Raising a lower bound a few operators at a time: 5 electrons in 5 orbitals of CH₂=CH···H···NH₂ with H1 1.08 Å from C2 and 2.30 Å from N

The reacting complex CH₂=CH···H···NH₂, with H1 1.08 Å from C2 and 2.30 Å from N, in a straight line. Bond lengths in Å: C2–C3 1.32. We keep 5 electrons in 5 atom-centred combinations of ROHF/cc-pVDZ orbitals of the doublet, and freeze the other 20. They are 1 = s(H1), 2 = sp(C2→H1), 3 = p(C2), 4 = p(C3), 5 = p(N).

Let a_p and b_p remove an up and a down electron from orbital p, and E_pq = a_p†a_q + b_p†b_q. Then H = Σ h_pq E_pq + ½ Σ (pq|rs) (E_pq E_rs − δ_qr E_ps) is defined by these rounded integrals, with h_pq = h_qp and (pq|rs) = (qp|rs) = (rs|pq). Any others are set to zero. That can drop small repulsion integrals, apart from their mean field, which we add to h. With that and the rounding, this H is only a model of the active space. Energies are in millihartree.
h11 = −1676, h22 = −1997, h33 = −1768, h44 = −1339, h55 = −1186, h12 = −436, h15 = −45, h23 = −1, h25 = 20, h34 = −123, h35 = −2
(11|11) = 816, (11|22) = 510, (11|33) = 379, (11|44) = 232, (11|55) = 247, (22|22) = 816, (22|33) = 607, (22|44) = 318, (22|55) = 174, (33|33) = 603, (33|44) = 336, (33|55) = 155, (44|44) = 602, (44|55) = 124, (55|55) = 678
(12|12) = 16, (13|13) = 5, (15|15) = 2, (23|23) = 65, (24|24) = 2, (34|34) = 7
(11|12) = 26, (11|15) = −7, (11|25) = −3, (11|34) = −8, (22|12) = 2, (22|15) = −7, (22|34) = −22, (33|12) = −12, (33|15) = −3, (33|34) = −13, (44|12) = −6, (44|34) = −13, (55|12) = −2, (55|15) = −9, (55|25) = 8
(13|23) = 2, (23|24) = −7

E₀ is the lowest energy of this finite-basis H for N↑ = 3 up and N↓ = 2 down electrons. Write u_p = a_p†a_p and d_p = b_p†b_p for the occupations. ⟨H⟩ is linear in the moments, the expectation values of normal-ordered products, which make up the reduced density matrices (RDMs). As H is real, we can take the state to be real, so that a product and its adjoint have the same moment. Minimizing ⟨H⟩ over all values of the moments that meet a chosen set of necessary conditions is a semidefinite program, and gives a lower bound (the variational 2-RDM method, or bootstrap).

The N-representability conditions that we impose are:
- Sum rules: ⟨(N↑ − 3)X⟩ = ⟨(N↓ − 2)X⟩ = 0, where X is 1, a_p†a_q or b_p†b_q.
- Box bounds: a product of occupations has a moment between 0 and 1, and any other moment is within ±0.5.
- ⟨A†A⟩ ≥ 0 for each single operator A that is a product of one or two creators or annihilators.
- The square O†O has ⟨O†O⟩ ≥ 0 for every real combination O of the operators in a chosen basis, so that their moment matrix ⟨A†B⟩ is positive semidefinite. It has a block for each way of changing N↑ and N↓: a†a (with b†b and 1), a†b, b†a, aa, ba, bb, a†a†, a†b†, b†b†, a, b, a† and b†. Complete blocks give the P (pair), Q (hole pair) and G (particle–hole) conditions.

This H is small enough to diagonalize, so we do that first. To make a trial state, we take the main kets of the exact lowest state, and optimize and round their amplitudes. This trial state, which we don't normalize, gives an upper bound. In its kets, pq creates the singlet pair a_p†b_q† + a_q†b_p†, pp creates a_p†b_p†, and a lone p creates a_p†.
ψ = 100|12 34 5⟩ + 95|22 34 5⟩ + 70|11 34 5⟩ + 70|22 44 5⟩ + 65|12 33 5⟩ + 65|12 44 5⟩ + 60|22 33 5⟩ + 51|11 33 5⟩ + 43|11 44 5⟩ − 7|11 34 2⟩ + 7|22 34 1⟩ + 6|14 23 5⟩ + 6|22 44 1⟩ − 5|11 44 2⟩ − 5|34 55 2⟩ − 4|11 33 2⟩ + 4|22 33 1⟩ − 4|33 44 5⟩ − 4|33 55 2⟩ − 3|33 55 1⟩ − 3|34 55 1⟩
Its energy is U ≈ −5878.462, and its correlation energy, counted from the determinant of its most occupied natural orbitals, is 41. The orbitals hold 0.87, 1.13, 0.99, 1.01 and 1.00 electrons. By the gap we mean U minus the lower bound, and by a gain or loss a rise or fall of the lower bound. We also solve with complete blocks beforehand, and use that bound and E₀ to judge our progress and decide when to stop.

We start with these operators in the basis:
Complete blocks: a†a, a†b, bb
The bound is then −5884.33.

At each step we look for single operators or small groups that would rule out the current minimizer, and shortlist them, mainly by cheap estimates that use ψ. We try each candidate by solving again, and keep the one that raises the bound most per operator. Those that we show or work through are picked afterwards: the winner, and a sample that favours large gains and violations. Choices are made before rounding, and ties or very near ties are broken arbitrarily. Gains, losses and computed bounds follow from the rounded gaps, so a very small gain or loss shows as zero. Moments, matrix entries, weights and other diagnostics are each rounded from unrounded values, so they can disagree in the last digits, or show as zero when small. Numbers are computed in floating point unless they are called proved. Proved bounds are rounded outwards, and the windows between them come from the printed numbers, as do percentages. By the minimizer we mean the optimal moments, taken near their analytic centre if they aren't unique.

The dual solution is a certificate: it writes ⟨H⟩ as the bound plus nonnegative terms, such as weighted squares. A term's slack is its value in ψ, so the slacks add up to the gap and show where the bound, or ψ, falls short. In a tight certificate, an operator's square can therefore have a large weight only if the operator nearly annihilates ψ. A certificate's split into squares isn't unique, so squares that we quote in different places can come from different splits. If a square averages to −v at the minimizer, forcing it up to zero should raise the bound by about kv²/2, where k is its stiffness. A new operator often gains more than that, since it allows other squares too. One extra solve gives the stiffness of every square: 1/k = gᵀ(∇²Φ)⁻¹g, where g is the gradient of that average with respect to the independent moments, and Φ = −μ Σ log det is the interior-point solver's barrier, summed over the blocks and scalar inequalities, at the central path's point with μ = gap/200.

Step 1. The gap is 5.87. We try 12 candidates, and show 4.
Slack in each block or other part of the certificate, leaving out any that rounds to zero: single operators 0.1, a†a 4.0, a†b 1.6, bb 0.2.
(a) The minimizer has ⟨a2†b2†b3a3⟩ = −0.05 (0.00 in ψ; coefficient 130 in ⟨H⟩, counting every term with this moment) and ⟨u2d2⟩ = 0.268 (0.279 in ψ). For A = a2†b2†, B = a1†b2† and C = a3†b3†,
⟨A†A⟩ = 1 − ⟨u2⟩ − ⟨d2⟩ + ⟨u2d2⟩ = 0.139
⟨A†B⟩ = −⟨a1†a2⟩ + ⟨d2a1†a2⟩ = −0.204, ⟨B†B⟩ = 1 − ⟨u1⟩ − ⟨d2⟩ + ⟨u1d2⟩ = 0.298
⟨A†C⟩ = ⟨a2†b2†b3a3⟩ = −0.046, ⟨B†C⟩ = ⟨a1†b2†b3a3⟩ = −0.002, ⟨C†C⟩ = 1 − ⟨u3⟩ − ⟨d3⟩ + ⟨u3d3⟩ = 0.16
So O = A + 0.7B + 0.3C has ⟨O†O⟩ = −0.015, against 0.012 in ψ.
Adding a1†b2†, a2†b2† and a3†b3† would give the enlarged matrix the lowest eigenvalue −0.0089, whose eigenvector's square has stiffness 34000, which suggests a gain of 1.3. They gain 2.14.
(b) The minimizer has ⟨a1†b1†b3a3⟩ = −0.044 (0.00 in ψ; coefficient 10 in ⟨H⟩), ⟨u1d1⟩ = 0.14, ⟨u3d3⟩ = 0.152, ⟨u4d3⟩ = 0.343, ⟨d3a3†a4⟩ = 0.228 and ⟨a1†b1†b3a4⟩ = −0.003. For O = b3a3 − 0.6 b3a4 + 0.3 b1a1,
⟨O†O⟩ = ⟨u3d3⟩ + 0.36⟨u4d3⟩ + 0.09⟨u1d1⟩ − 1.2⟨d3a3†a4⟩ + 0.6⟨a1†b1†b3a3⟩ − 0.36⟨a1†b1†b3a4⟩ = 0.1520 + 0.1235 + 0.0126 − 0.2736 − 0.0264 + 0.0011 = −0.0108, against 0.014 in ψ.
Adding b1a1, b3a3 and b3a4 would give eigenvalue −0.0080 and stiffness 19000, so we expect 0.61. They gain 1.16.
Gains from other candidates: b1a1, b2a1 and b3a3 → 0.97; a2†b1†, a2†b2† and a3†b3† → 1.54.
We keep a1†b2†, a2†b2† and a3†b3†. The operator a1†b2† + 1.1 a2†b2† puts an electron into the bonding combination of s(H1) and sp(C2→H1), φ1 + 1.1φ2 (where φ_p is orbital p), which already holds 0.99 up electrons. So its square averages to only 0.013 in ψ, against 0.29 for a1†b2† alone. The new certificate has a1†b2† in the square of a2†b2† + 0.7 a1†b2† + 0.12 a3†b3†, with weight 369, and its cross terms with a1†b2† supply −515 of the coefficient −872 of ⟨a1†a2⟩ in ⟨H⟩.

Step 2. The gap is 3.73. We try 17 candidates, and show 5.
(a) The minimizer has ⟨a2†b2†b3a3⟩ = −0.024 (−0.003 in ψ; coefficient 130 in ⟨H⟩). For A = a3†b3†, B = a2†b2†, C = a4†b3† and D = a1†b2†,
⟨A†A⟩ = 1 − ⟨u3⟩ − ⟨d3⟩ + ⟨u3d3⟩ = 0.1591
⟨A†B⟩ = ⟨a2†b2†b3a3⟩ = −0.0238, ⟨B†B⟩ = 1 − ⟨u2⟩ − ⟨d2⟩ + ⟨u2d2⟩ = 0.146
⟨A†C⟩ = −⟨a3†a4⟩ + ⟨d3a3†a4⟩ = −0.2341, ⟨B†C⟩ = ⟨a2†b2†b3a4⟩ = 0.0004, ⟨C†C⟩ = 1 − ⟨u4⟩ − ⟨d3⟩ + ⟨u4d3⟩ = 0.345
⟨A†D⟩ = ⟨a1†b2†b3a3⟩ = 0.0077, ⟨B†D⟩ = −⟨a1†a2⟩ + ⟨d2a1†a2⟩ = −0.2057, ⟨C†D⟩ = ⟨a1†b2†b3a4⟩ = 0.025, ⟨D†D⟩ = 1 − ⟨u1⟩ − ⟨d2⟩ + ⟨u1d2⟩ = 0.293
So O = A + 0.8B + 0.6C + 0.5D has ⟨O†O⟩ = −0.010, against 0.0039 in ψ.
Adding a4†b3† would give eigenvalue −0.0046 and stiffness 21000, so we expect 0.22. It gains 0.28.
(b) The minimizer has ⟨a2†b2†b3a3⟩ = −0.024 (−0.003 in ψ; coefficient 130 in ⟨H⟩). For A = a3†b3†, B = a3†b4† and C = a2†b2†,
⟨A†A⟩ = 1 − ⟨u3⟩ − ⟨d3⟩ + ⟨u3d3⟩ = 0.1591
⟨A†B⟩ = −⟨b3†b4⟩ + ⟨u3b3†b4⟩ = −0.2326, ⟨B†B⟩ = 1 − ⟨u3⟩ − ⟨d4⟩ + ⟨u3d4⟩ = 0.3419
⟨A†C⟩ = ⟨a2†b2†b3a3⟩ = −0.0238, ⟨B†C⟩ = ⟨a2†b2†b4a3⟩ = 0.000, ⟨C†C⟩ = 1 − ⟨u2⟩ − ⟨d2⟩ + ⟨u2d2⟩ = 0.146
So O = A + 0.7B + 0.2C has ⟨O†O⟩ = −0.0027, against 0.0069 in ψ.
Adding a3†b4† would give eigenvalue −0.0045 and stiffness 8800, so we expect 0.09. It gains 0.17.
Gains from other candidates: b1a1, b2a1 and b3a3 → 0.36; a2†b1† → 0.06; a4†b3† and a4†b4† → 0.31.
We keep a4†b3†, which puts a pair into p(C2) and p(C3). The operator a4†b3† + a3†b3† puts an electron into the bonding combination of p(C3) and p(C2), φ4 + φ3, which already holds 0.96 up electrons. So its square averages to only 0.036 in ψ, against 0.34 for a4†b3† alone. The new certificate has a4†b3† in the square of a3†b3† + 0.67 a4†b3† + 0.21 a2†b2† + 0.09 a1†b2†, with weight 123, and its cross terms with a4†b3† supply −163 of the coefficient −246 of ⟨a3†a4⟩ in ⟨H⟩.

Step 3. The gap is 3.45. We try 22 candidates, and show 8.
Terms with most slack, taking at most one from each block: the square of b3†b2 − 0.76 b3†b1 + 0.6 a3†a2 + 0.5 b4†b1 + … with weight 60 has 0.7; the square of a2†b2† + 0.69 a1†b2† + 0.29 a3†b3† + 0.13 a4†b3† with weight 327 has 0.5.
(a) The minimizer has ⟨u1d1⟩ = 0.1469 (0.1501 in ψ), ⟨a1†b1†b3a3⟩ = −0.018 (−0.002 in ψ; coefficient 10 in ⟨H⟩), ⟨u1d2⟩ = 0.2884, ⟨u3d3⟩ = 0.15, ⟨u1b1†b2⟩ = 0.2055 and ⟨a1†b2†b3a3⟩ = 0.004. For O = b1a1 − 0.7 b2a1 + 0.1 b3a3,
⟨O†O⟩ = ⟨u1d1⟩ + 0.49⟨u1d2⟩ + 0.01⟨u3d3⟩ − 1.4⟨u1b1†b2⟩ + 0.2⟨a1†b1†b3a3⟩ − 0.14⟨a1†b2†b3a3⟩ = 0.1469 + 0.1413 + 0.0015 − 0.2877 − 0.0036 − 0.0006 = −0.0022, against 0.0022 in ψ.
Adding b1a1, b2a1 and b3a3 would give eigenvalue −0.0015 and stiffness 76000, so we expect 0.09. They gain 0.13.
(b) The minimizer has ⟨a2†b2†b3a3⟩ = −0.018 (−0.003 in ψ; coefficient 130 in ⟨H⟩), ⟨u2d2⟩ = 0.273, ⟨u3d3⟩ = 0.152, ⟨u4d3⟩ = 0.342, ⟨d2a1†a2⟩ = 0.279, ⟨d3a3†a4⟩ = 0.227, ⟨a1†b2†b3a4⟩ = 0.019 and ⟨a2†b2†b3a4⟩ = 0.009. For O = b3a3 + 0.8 b2a2 − 0.7 b2a1 − 0.6 b3a4,
⟨O†O⟩ = ⟨u3d3⟩ + 0.64⟨u2d2⟩ + 0.49⟨u1d2⟩ + 0.36⟨u4d3⟩ + 1.6⟨a2†b2†b3a3⟩ − 1.4⟨a1†b2†b3a3⟩ − 1.2⟨d3a3†a4⟩ − 1.12⟨d2a1†a2⟩ − 0.96⟨a2†b2†b3a4⟩ + 0.84⟨a1†b2†b3a4⟩ = 0.591 (diagonal) − 0.612 (cross terms) = −0.021, against 0.0053 in ψ.
Adding b2a1, b2a2, b3a3 and b3a4 would give eigenvalue −0.0087 and stiffness 8400, so we expect 0.32. They gain 0.49.
Gains from other candidates: b1†a1, b2†a1, b4†a3 and b4†a4 → 0.02; b1a2, b2a2 and b3a3 → 0.15; a1†b1†, a2†b1†, a3†b4† and a4†b4† → 0.43; a1†b1† and a4†b4† → 0.13; a3†b4† → 0.03; a4†b4† → 0.03.
We keep b2a1, b2a2, b3a3 and b3a4. The operator b3a4 − b3a3 takes an electron from the antibonding combination of p(C3) and p(C2), φ4 − φ3, which holds only 0.04 up electrons. So its square averages to only 0.039 in ψ, against 0.34 for b3a4 alone. The new certificate has b3a4 in the square of b3a3 − 0.65 b3a4 + 0.52 b2a2 − 0.45 b2a1, with weight 75.

Step 4. The gap is 2.961. We try 29 candidates, and show 8.
(a) The minimizer has ⟨u2d2⟩ = 0.274 (0.279 in ψ) and ⟨a2†b2†b4a4⟩ = −0.016 (−0.003 in ψ; coefficient 4 in ⟨H⟩). For A = a2†b2†, B = a1†b2† and C = a4†b4†,
⟨A†A⟩ = 1 − ⟨u2⟩ − ⟨d2⟩ + ⟨u2d2⟩ = 0.14639
⟨A†B⟩ = −⟨a1†a2⟩ + ⟨d2a1†a2⟩ = −0.20601, ⟨B†B⟩ = 1 − ⟨u1⟩ − ⟨d2⟩ + ⟨u1d2⟩ = 0.2921
⟨A†C⟩ = ⟨a2†b2†b4a4⟩ = −0.0156, ⟨B†C⟩ = ⟨a1†b2†b4a4⟩ = −0.0006, ⟨C†C⟩ = 1 − ⟨u4⟩ − ⟨d4⟩ + ⟨u4d4⟩ = 0.152
So O = A + 0.7B + 0.1C has ⟨O†O⟩ = −0.00058, against 0.0015 in ψ.
Adding a4†b4† would give eigenvalue −0.0022 and stiffness 3700, so we expect 0.009. It gains 0.013.
(b) The minimizer has ⟨a2†b2†b3a3⟩ = −0.0117 (−0.003 in ψ; coefficient 130 in ⟨H⟩), ⟨a2†b2†b4a3⟩ = 0.0088 (0.004 in ψ; coefficient −14 in ⟨H⟩), ⟨u1d2⟩ = 0.288, ⟨u2d2⟩ = 0.274, ⟨u3d3⟩ = 0.1527, ⟨u3d4⟩ = 0.345, ⟨d2a1†a2⟩ = 0.2787, ⟨u3b3†b4⟩ = 0.2290, ⟨a1†b2†b3a3⟩ = −0.0021 and ⟨a1†b2†b4a3⟩ = 0.0118. For O = b3a3 + 0.7 b2a2 − 0.7 b4a3 − 0.6 b2a1,
⟨O†O⟩ = ⟨u3d3⟩ + 0.49⟨u2d2⟩ + 0.49⟨u3d4⟩ + 0.36⟨u1d2⟩ + 1.4⟨a2†b2†b3a3⟩ − 1.4⟨u3b3†b4⟩ − 1.2⟨a1†b2†b3a3⟩ − 0.98⟨a2†b2†b4a3⟩ − 0.84⟨d2a1†a2⟩ + 0.84⟨a1†b2†b4a3⟩ = 0.5597 (diagonal) − 0.5673 (cross terms) = −0.0076, against 0.0038 in ψ.
Adding b4a3 would give eigenvalue −0.0046 and stiffness 13000, so we expect 0.14. It gains 0.156.
Gains from other candidates: b1a1 → 0.016; b1a2 → 0.056; b4a3 and b4a4 → 0.178; b5a5 → 0.060; a1†a2† and a3†a4† → 0.108; a1†b1† → 0.026.
We keep b4a3, which takes a pair from p(C2) and p(C3). The operator b4a3 − b3a3 takes an electron from the antibonding combination of p(C3) and p(C2), φ4 − φ3, which holds only 0.04 down electrons. So its square averages to only 0.039 in ψ, against 0.34 for b4a3 alone. The new certificate has b4a3 in the square of b3a3 + 0.42 b2a2 − 0.38 b3a4 − 0.28 b4a3 + …, with weight 122.

Step 5. The gap is 2.805. We try 21 candidates, and show 8.
Slack by part: single operators 0.10, a†a 1.86, a†b 0.33, ba 0.16, bb 0.14, a†b† 0.22.
The off-diagonal moments that lower the minimizer's energy most, relative to ψ, are ⟨a2†b3†b2a3⟩ = −0.019 (−0.012 in ψ; coefficient 130 in ⟨H⟩), ⟨a2†b2†b3a3⟩ = −0.010 (−0.003 in ψ; coefficient 130 in ⟨H⟩) and ⟨b1†b5⟩ = 0.025 (0.019 in ψ; coefficient −90 in ⟨H⟩).
add | lowest eigenvector of the enlarged matrix | eigenvalue −v | eigenvector's square in ψ | k | kv²/2 | gain
b1a1, b4a4 | 0.6 b4a4 + 0.6 b1a1 − 0.4 b2a1 − 0.2 b3a4 + … | −0.0045 | 0.00062 | 4800 | 0.049 | 0.081
b5a2 | 0.6 b5a2 − 0.6 b3a3 + 0.5 b4a3 − 0.2 b2a2 + … | −0.00026 | 0.00054 | 13000 | <0.001 | 0.002
b4a4 | 0.7 b4a4 + 0.4 b2a2 − 0.4 b3a4 − 0.3 b2a1 + … | −0.0016 | 0.0011 | 8800 | 0.011 | 0.022
b1a5 | 0.6 b3a3 + 0.5 b2a2 − 0.5 b2a1 + 0.05 b1a5 + … | −0.00080 | 0.00048 | 190000 | 0.061 | 0.084
b2a5 | 0.6 b2a2 + 0.5 b3a3 − 0.5 b2a1 + 0.05 b2a5 + … | −0.00085 | 0.00045 | 190000 | 0.069 | 0.088
a1†a2†, a3†a4† | 0.7 a3†a4† − 0.7 a1†a2† | −0.0022 | 0.00020 | 56000 | 0.14 | 0.129
a1†b1† | 0.6 a3†b3† − 0.5 a1†b1† + 0.5 a4†b3† − 0.4 a1†b2† + … | −0.0017 | 0.00080 | 36000 | 0.052 | 0.066
a4†b4† | 0.6 a2†b2† − 0.6 a4†b4† + 0.4 a1†b2† − 0.3 a4†b3† + … | −0.0012 | 0.00046 | 6500 | 0.005 | 0.006
We keep b2a5, which takes a pair from sp(C2→H1) and p(N).

Step 6. The gap is 2.717. We try 35 candidates, and show 9.
add | eigenvector | −v | in ψ | k | kv²/2 | gain
a2a1, a5a2, a4a3 | 0.8 a2a1 − 0.7 a4a3 + 0.06 a5a2 | −0.0022 | 0.00022 | 52000 | 0.13 | 0.127
b1a1, b4a4 | 0.6 b4a4 + 0.6 b1a1 − 0.4 b2a1 − 0.3 b3a3 + … | −0.0042 | 0.00061 | 5500 | 0.049 | 0.121
b1a2 | 0.6 b1a2 + 0.5 b4a3 − 0.4 b3a4 − 0.4 b2a1 + … | −0.0021 | 0.00023 | 23000 | 0.051 | 0.069
b5a2 | 0.7 b5a2 + 0.5 b4a3 − 0.4 b3a3 − 0.3 b3a4 + … | −0.00039 | 0.00035 | 9000 | 0.001 | 0.002
a1†a2†, a3†a4† | 0.7 a3†a4† − 0.7 a1†a2† | −0.0022 | 0.00020 | 57000 | 0.14 | 0.125
a2†a5†, a3†a4† | 0.8 a3†a4† − 0.6 a2†a5† | −0.00021 | 0.00023 | 6700 | <0.001 | 0.001
a1†b1† | 0.6 a3†b3† − 0.5 a1†b1† + 0.4 a4†b3† − 0.4 a1†b2† + … | −0.0020 | 0.00082 | 35000 | 0.070 | 0.078
a5†b1† | 0.7 a5†b1† − 0.5 a3†b3† − 0.3 a4†b3† − 0.3 a2†b2† + … | −0.00019 | 0.00027 | 25000 | <0.001 | 0.003
a5†b2† | 0.7 a5†b2† − 0.6 a3†b3† − 0.4 a4†b3† − 0.1 a2†b2† + … | −0.00053 | 0.00031 | 16000 | 0.002 | 0.005
We keep a1†b1†, which puts a pair into s(H1). The operator a1†b1† + 1.1 a1†b2† puts an electron into the bonding combination of s(H1) and sp(C2→H1), φ1 + 1.1φ2, which already holds 0.99 down electrons. So its square averages to only 0.0064 in ψ, against 0.28 for a1†b1† alone. The new certificate has a1†b1† in the square of a1†b2† − 0.96 a3†b3† − 0.72 a4†b3† + 0.66 a1†b1† + …, with weight 26, and its cross terms with a1†b1† supply 35 of the coefficient 52 of ⟨u1b1†b2⟩ in ⟨H⟩.

Step 7. The gap is 2.639. We try 43 candidates, and show 10.
(a) The minimizer has ⟨a1†a2†a4a3⟩ = 0.0018 (0.0003 in ψ; coefficient 0 in ⟨H⟩). For A = a3†a4† and B = a1†a2†,
⟨A†A⟩ = 1 − ⟨u3⟩ − ⟨u4⟩ + ⟨u3u4⟩ = 0
⟨A†B⟩ = ⟨a1†a2†a4a3⟩ = 0.0018, ⟨B†B⟩ = 1 − ⟨u1⟩ − ⟨u2⟩ + ⟨u1u2⟩ = 0.0004
So O = A − 0.9B has ⟨O†O⟩ = −0.0029, against 0.00036 in ψ.
Adding a1†a2† and a3†a4† would give eigenvalue −0.0016 and stiffness 54000, so we expect 0.069. They gain 0.088.
(b) The minimizer has ⟨a1†b4†b2a3⟩ = −0.015 (−0.006 in ψ; coefficient 0 in ⟨H⟩) and ⟨a1†b4†b1a3⟩ = −0.005 (0.000 in ψ; coefficient 0 in ⟨H⟩). For A = b2†a1, B = b4†a3, C = b1†a1 and D = b4†a4,
⟨A†A⟩ = ⟨u1⟩ − ⟨u1d2⟩ = 0.148
⟨A†B⟩ = −⟨a1†b4†b2a3⟩ = 0.0145, ⟨B†B⟩ = ⟨u3⟩ − ⟨u3d4⟩ = 0.153
⟨A†C⟩ = −⟨u1b1†b2⟩ = −0.206, ⟨B†C⟩ = −⟨a1†b4†b1a3⟩ = 0.005, ⟨C†C⟩ = ⟨u1⟩ − ⟨u1d1⟩ = 0.288
⟨A†D⟩ = −⟨a1†b4†b2a4⟩ = −0.002, ⟨B†D⟩ = ⟨a3†a4⟩ − ⟨d4a3†a4⟩ = 0.228, ⟨C†D⟩ = −⟨a1†b4†b1a4⟩ = 0.013, ⟨D†D⟩ = ⟨u4⟩ − ⟨u4d4⟩ = 0.343
So O = A − B + 0.7C + 0.6D has ⟨O†O⟩ = −0.024, against 0.0030 in ψ.
Adding b1†a1, b2†a1, b4†a3 and b4†a4 would give eigenvalue −0.0078 and stiffness 8600, so we expect 0.26. They gain 0.195.
(c) The minimizer has ⟨u1u5⟩ = 0.4322 (0.4340 in ψ) and ⟨a1†a5†a4a3⟩ = 0.00032 (0.00000 in ψ; coefficient 0 in ⟨H⟩). For A = a3†a4† and B = a1†a5†,
⟨A†A⟩ = 1 − ⟨u3⟩ − ⟨u4⟩ + ⟨u3u4⟩ = 0
⟨A†B⟩ = ⟨a1†a5†a4a3⟩ = 0.00032, ⟨B†B⟩ = 1 − ⟨u1⟩ − ⟨u5⟩ + ⟨u1u5⟩ = 0.00016
So O = A − 0.8B has ⟨O†O⟩ = −0.00041, against 0.00038 in ψ.
Adding a1†a5† and a3†a4† would give eigenvalue −0.00025 and stiffness 7200, so we expect less than 0.001. They gain 0.000.
Gains from other candidates: b1a1 and b4a4 → 0.060; b1a2 → 0.044; a2†a5† and a3†a4† → 0.001; a1†b5† → 0.044; a2†b1† → 0.019; a3†b4† → 0.010; a5†b5† → 0.040.
We keep b1†a1, b2†a1, b4†a3 and b4†a4. To see why b4†a3 and b4†a4 go together, note that b4†a3|12 33 5⟩ = b4†a4|12 34 5⟩. These kets have amplitudes 65 and 100 in ψ, so they cancel in b4†a3 − 0.65 b4†a4. Its square averages to 0.0011 in ψ, against 0.15 for b4†a3 alone. The new certificate has b4†a4 in the square of b2†a1 − 0.91 b4†a3 + 0.68 b1†a1 + 0.57 b4†a4, with weight 21.

Step 8. The gap is 2.444. We try 42 candidates, and show 6.
Terms with most slack: the square of b3†b2 − 0.87 b2†b3 + 0.8 a3†a2 − 0.66 b3†b1 + … with weight 53 has 0.7; the square of a2†b2† + 0.82 a1†b2† + 0.28 a3†b3† + 0.13 a4†b3† + … with weight 238 has 0.24.
add | eigenvector | −v | in ψ | k | kv²/2 | gain
b3†a4 | 0.6 b3†a4 + 0.6 b2†a1 + 0.4 b1†a1 + 0.4 b4†a4 + … | −0.0026 | 0.00034 | 8700 | 0.029 | 0.042
a2a1, a5a1, a4a3 | 0.8 a2a1 − 0.6 a4a3 + 0.07 a5a1 | −0.0016 | 0.00026 | 43000 | 0.055 | 0.067
a2a1, a5a2, a4a3 | 0.8 a2a1 − 0.6 a4a3 + 0.06 a5a2 | −0.0017 | 0.00022 | 44000 | 0.064 | 0.083
a1†a2†, a3†a4† | 0.7 a3†a4† − 0.7 a1†a2† | −0.0017 | 0.00020 | 44000 | 0.064 | 0.079
a1†b5† | 0.6 a1†b1† − 0.5 a3†b3† + 0.5 a1†b2† + 0.04 a1†b5† + … | −0.00050 | 0.00065 | 210000 | 0.026 | 0.050
a3†b4† | 0.5 a3†b4† + 0.5 a2†b2† + 0.5 a1†b2† − 0.4 a4†b3† + … | −0.0032 | 0.00055 | 5200 | 0.027 | 0.034
We keep a1†b5†, which puts a pair into s(H1) and p(N).

Step 9. The gap is 2.394. We try 41 candidates, and show 9.
(a) The minimizer has ⟨a1†b3†b2a4⟩ = 0.0109 (0.0076 in ψ; coefficient 0 in ⟨H⟩) and ⟨a1†b3†b1a4⟩ = 0.0015 (0.0000 in ψ; coefficient 0 in ⟨H⟩). For A = b2†a1, B = b3†a4, C = b1†a1 and D = b4†a4,
⟨A†A⟩ = ⟨u1⟩ − ⟨u1d2⟩ = 0.1481
⟨A†B⟩ = −⟨a1†b3†b2a4⟩ = −0.0109, ⟨B†B⟩ = ⟨u4⟩ − ⟨u4d3⟩ = 0.1593
⟨A†C⟩ = −⟨u1b1†b2⟩ = −0.2057, ⟨B†C⟩ = −⟨a1†b3†b1a4⟩ = −0.0015, ⟨C†C⟩ = ⟨u1⟩ − ⟨u1d1⟩ = 0.2884
⟨A†D⟩ = −⟨a1†b4†b2a4⟩ = 0.0008, ⟨B†D⟩ = −⟨u4b3†b4⟩ = −0.2334, ⟨C†D⟩ = −⟨a1†b4†b1a4⟩ = 0.0152, ⟨D†D⟩ = ⟨u4⟩ − ⟨u4d4⟩ = 0.344
So O = A + B + 0.7C + 0.6D has ⟨O†O⟩ = −0.0057, against 0.0018 in ψ.
Adding b3†a4 would give eigenvalue −0.0022 and stiffness 8200, so we expect 0.020. It gains 0.032.
(b) The minimizer has ⟨a1†a2†a4a3⟩ = 0.0019 (0.0003 in ψ; coefficient 0 in ⟨H⟩). For A = a3†a4† and B = a1†a2†,
⟨A†A⟩ = 1 − ⟨u3⟩ − ⟨u4⟩ + ⟨u3u4⟩ = 0
⟨A†B⟩ = ⟨a1†a2†a4a3⟩ = 0.0019, ⟨B†B⟩ = 1 − ⟨u1⟩ − ⟨u2⟩ + ⟨u1u2⟩ = 0.0004
So O = A − 0.9B has ⟨O†O⟩ = −0.0031, against 0.00036 in ψ.
Adding a1†a2† and a3†a4† would give eigenvalue −0.0017 and stiffness 42000, so we expect 0.061. They gain 0.068.
Gains from other candidates: a2a1, a5a2 and a4a3 → 0.074; b1a1 → 0.017; a2†b1† → 0.020; a2†b1† and a3†b4† → 0.075; a2†b1†, a3†b4† and a4†b4† → 0.150; a5†b1† → 0.000; a5†b5† → 0.008.
We keep a2†b1†, a3†b4† and a4†b4†. Note that a3†b4†|12 34 5⟩ = a4†b3†|12 34 5⟩. So this ket of ψ is annihilated by a3†b4† − a4†b3†. Its square averages to 0.0008 in ψ, against 0.34 for a3†b4† alone. The new certificate has a3†b4† in the square of a3†b4† − 0.8 a4†b3† + 0.48 a2†b1† + 0.33 a4†b4† + …, with weight 47.

At step 7 we also tried adding many operators at once and pruning them, but got no better small group. With 19 operators added, the bound is −5880.706 and the gap is 2.244. We stop here, because little is left to gain in this way.

To judge what completing one block would gain, we can add up kv²/2 over the negative eigenvectors that it would have at the last minimizer:
block | lowest eigenvalue | Σ kv²/2 | gain
b†a | −0.0024 | 0.024 | 0.087
aa | −0.0018 | 0.066 | 0.065
ba | −0.0024 | 0.019 | 0.125
a†a† | −0.0020 | 0.036 | 0.075
a†b† | −0.00082 | 0.007 | 0.032
b†b† | 0.0001 | 0 | 0.000
Completing every block, which gives all of P, Q and G, would leave a gap of 1.833. Adding the T1 and T2 conditions as well, ⟨O†O + OO†⟩ ≥ 0 for every cubic O, would leave 0.259.

To see which of the first 8 choices still matter, we take each out of the final basis in turn:
operators | gain when added | loss if removed now
a1†b2†, a2†b2†, a3†b3† | 2.14 | 1.27
a4†b3† | 0.28 | 0.292
b2a1, b2a2, b3a3, b3a4 | 0.49 | 0.731
b4a3 | 0.156 | 0.163
b2a5 | 0.088 | 0.097
a1†b1† | 0.078 | 0.076
b1†a1, b2†a1, b4†a3, b4†a4 | 0.195 | 0.215
a1†b5† | 0.050 | 0.050

The sum-of-squares certificate for the conditions that we chose, rounded to rational numbers and verified in exact arithmetic, proves E₀ ≥ −5880.707. These are some of its main squares:
weight | operator | slack
906 | u2 + 0.58 u1 + 0.57 u3 − 2.14 + … | 0.13
419 | u1 + 0.61 d1 + 0.57 a2†a1 − 1.07 + … | 0.09
334 | d4 + 0.91 u4 − 0.32 b4†b3 − 1.36 + … | 0.13
220 | d2 + 0.77 b1†b2 − 0.7 b2†b1 − 0.67 + … | 0.09
177 | a2†b2† + 0.76 a1†b2† + 0.46 a3†b3† + 0.19 a4†b3† + … | 0.12
139 | a3†b4 + 0.55 a4†b4 − 0.42 a4†b3 − 0.41 a3†b3 + … | 0.06

With the trial state, we have proved −5880.707 ≤ E₀ ≤ −5878.462, a window of 2.245, or 5.5% of ψ's correlation energy. Our earlier diagonalization gave E₀ ≈ −5878.719, so the lower bound is off by 1.988 and the upper by 0.257.